Stretching zero-point energy of N-nitrosodimethylamine

Consider the 6 bonds to hydrogen of N-nitrosodimethylamine (SMILES CN(C)N=O), leaving out all other motion: 1 and 2 are C–H (1.104 Å, a = 1.96 Å⁻¹); 3 is C–H (1.098 Å, a = 1.91 Å⁻¹); 4 and 5 are C–H (1.103 Å, a = 1.96 Å⁻¹); 6 is C–H (1.097 Å, a = 1.91 Å⁻¹). With Δrᵢ a bond's extension and aᵢ its Morse parameter, let xᵢ = aᵢΔrᵢ ∈ ℝ, pᵢ = −i∂/∂xᵢ and yᵢ = 1 − exp(−xᵢ). Wilson's kinetic matrix and B3LYP/def2-SVP force constants, rounded and without couplings under 0.4%, give symmetric matrices g and f. In cm⁻¹, H = p·gp + y·fy, with

p·gp = 69.7(p₁² + p₂² + p₄² + p₅²) + 66.1(p₃² + p₆²) − 3.4(p₁p₂ + p₄p₅) − 3.5(p₁p₃ + p₂p₃) − 3.6(p₄p₆ + p₅p₆),
y·fy = 33800(y₁² + y₂²) + 37600y₃² + 34100(y₄² + y₅²) + 37800y₆² + 630y₁y₂ + 560y₄y₅.

Bound its lowest eigenvalue E. All claims are about this model, not about experiment.

Bounds, including any figure marked "at least", are rounded outwards (lower ones down, upper ones up); within lower bounds, ε and d·η/2 are rounded up, and the bonds' energies down. The percentages below come from the printed numbers.

Uncoupled, each bond would be a Morse oscillator with energy √(gᵢᵢfᵢᵢ) − gᵢᵢ/4, in all 2·1517.456 + 1559.977 + 2·1524.253 + 1564.165 = 9207.560. Since |2gᵢⱼpᵢpⱼ| ≤ ε(gᵢᵢpᵢ² + gⱼⱼpⱼ²) for ε = |gᵢⱼ|/√(gᵢᵢgⱼⱼ), and likewise for f, paying for the cross terms leaves the shares (0.949, 0.949, 0.948, 0.948, 0.948, 0.946) of the gᵢᵢ and (0.99, 0.99, 1, 0.991, 0.991, 1) of the fᵢᵢ. So E ≥ 2·1471.19 + 1519.3 + 2·1477.77 + 1521.78 = 8939, and with one quantum in bond 1 the next level is at least 11782.18.

Completing a square with any vector field F(x) gives p·gp ≥ div F − F·g⁻¹F. Take F = N(y − η) for a matrix N with diagonal d, so that div F = Σdᵢ(1 − yᵢ), and put η = f⁻¹d/2. What remains is a quadratic form, and

E ≥ tr N − d·η/2 whenever f − Nᵀg⁻¹N ⪰ 0.

For N = diag(1502.6, 1502.6, 1535.7, 1507.8, 1507.8, 1538.6) that matrix has the pivots 1360, 1180, 4.65, 1440, 1240, 7.73, and E ≥ 9095.1 − 97.50. The choice N = √(gf) makes the matrix vanish. Its trace is half the sum of the harmonic frequencies 3020.8, 3030.7, 3092.5, 3107.9, 3177.3, 3187.6, which before their rounding is at least 9308.375. It has d = (1534.53, 1534.53, 1576.24, 1541.33, 1541.33, 1580.41) and η = (0.0225, 0.0225, 0.0210, 0.0224, 0.0224, 0.0209), whose unrounded values give d·η/2 ≤ 102.102.

From above, take the product of exp(−bᵢ(1 − mᵢ)xᵢ + bᵢyᵢ), with b = (22.02, 22.02, 23.85, 22.12, 22.12, 23.91) and means ⟨y⟩ = m = (0.0225, 0.0225, 0.021, 0.0224, 0.0224, 0.0209). Its energy is 4552.89 (kinetic) + 4553.14 (variances) + 102.14 (m·fm). Ritz's method multiplies it by polynomials in y. Each distance below is to the best opposite bound, 9206.288017 or 9206.288019, relative to the anharmonic correction 102.102.

method | bound | distance | time
N diagonal | ≥ 8997.60 | 204% | 20 ms
N on bonds that meet (18 entries) | ≥ 9206.273 | 0.015% | 20 ms
N full (36 entries) | ≥ 9206.273 | 0.015% | 6 ms
degree 0 (1 function) | ≤ 9208.2 | 1.9% | 30 ms
degree 2 (28 functions) | ≤ 9206.318 | 0.029% | 30 ms
degree 4 (210 functions) | ≤ 9206.288073 | 5.5×10⁻⁵% | 50 ms
degree 6 (924 functions) | ≤ 9206.288019 | 2.0×10⁻⁶% | 50 ms

Temple's inequality, with the variance 0.003341 at degree 6 and the next level's bound 11782.18, gives E ≥ 9206.288017. That beats the full N. So 9206.288017 ≤ E ≤ 9206.288019 for N-nitrosodimethylamine, and the uncoupled value is too high by at least 1.2.

Forcing some entries of N to zero, and maximizing its trace again, shows what the 5 kinds of pair with the largest |NᵢⱼNⱼᵢ| are worth; the loss is the fall in the lower bound. Couplings are relative to the geometric mean of the diagonal, and the correlation of the y's is the Ritz state's.

pairs | bonds | in g | in f | correlation | loss
(4,6) (5,6) | C–H, C–H | −0.027 | 0 | −0.013 | 58
(1,3) (2,3) | C–H, C–H | −0.026 | 0 | −0.013 | 56
(4,5) | C–H, C–H | −0.024 | 0.008 | −0.016 | 25
(1,2) | C–H, C–H | −0.024 | 0.009 | −0.017 | 23
(1,4) (2,5) | C–H, C–H | 0 | 0 | −2×10⁻¹¹ | <0.3

For other masses, recalculate the full N, and the Ritz value at degree 6 with b and m adapted to the new g. A deuteron on bond 1 makes g₁₁ = 37.6 and 8806.363 ≤ E ≤ 8806.379. A deuteron on bond 3 makes g₃₃ = 35.61 and 8794.217 ≤ E ≤ 8794.234. A deuteron on bond 4 makes g₄₄ = 37.6 and 8804.560 ≤ E ≤ 8804.577. A deuteron on bond 6 makes g₆₆ = 35.61 and 8793.085 ≤ E ≤ 8793.101. In this model deuterium therefore prefers bond 6 (C–H), by at least 1.1 cm⁻¹.

Gaps and ratios use the printed bounds unless stated. Intermediate decimals and uncertified values are each rounded from full precision. The final lower bound is from Temple's inequality.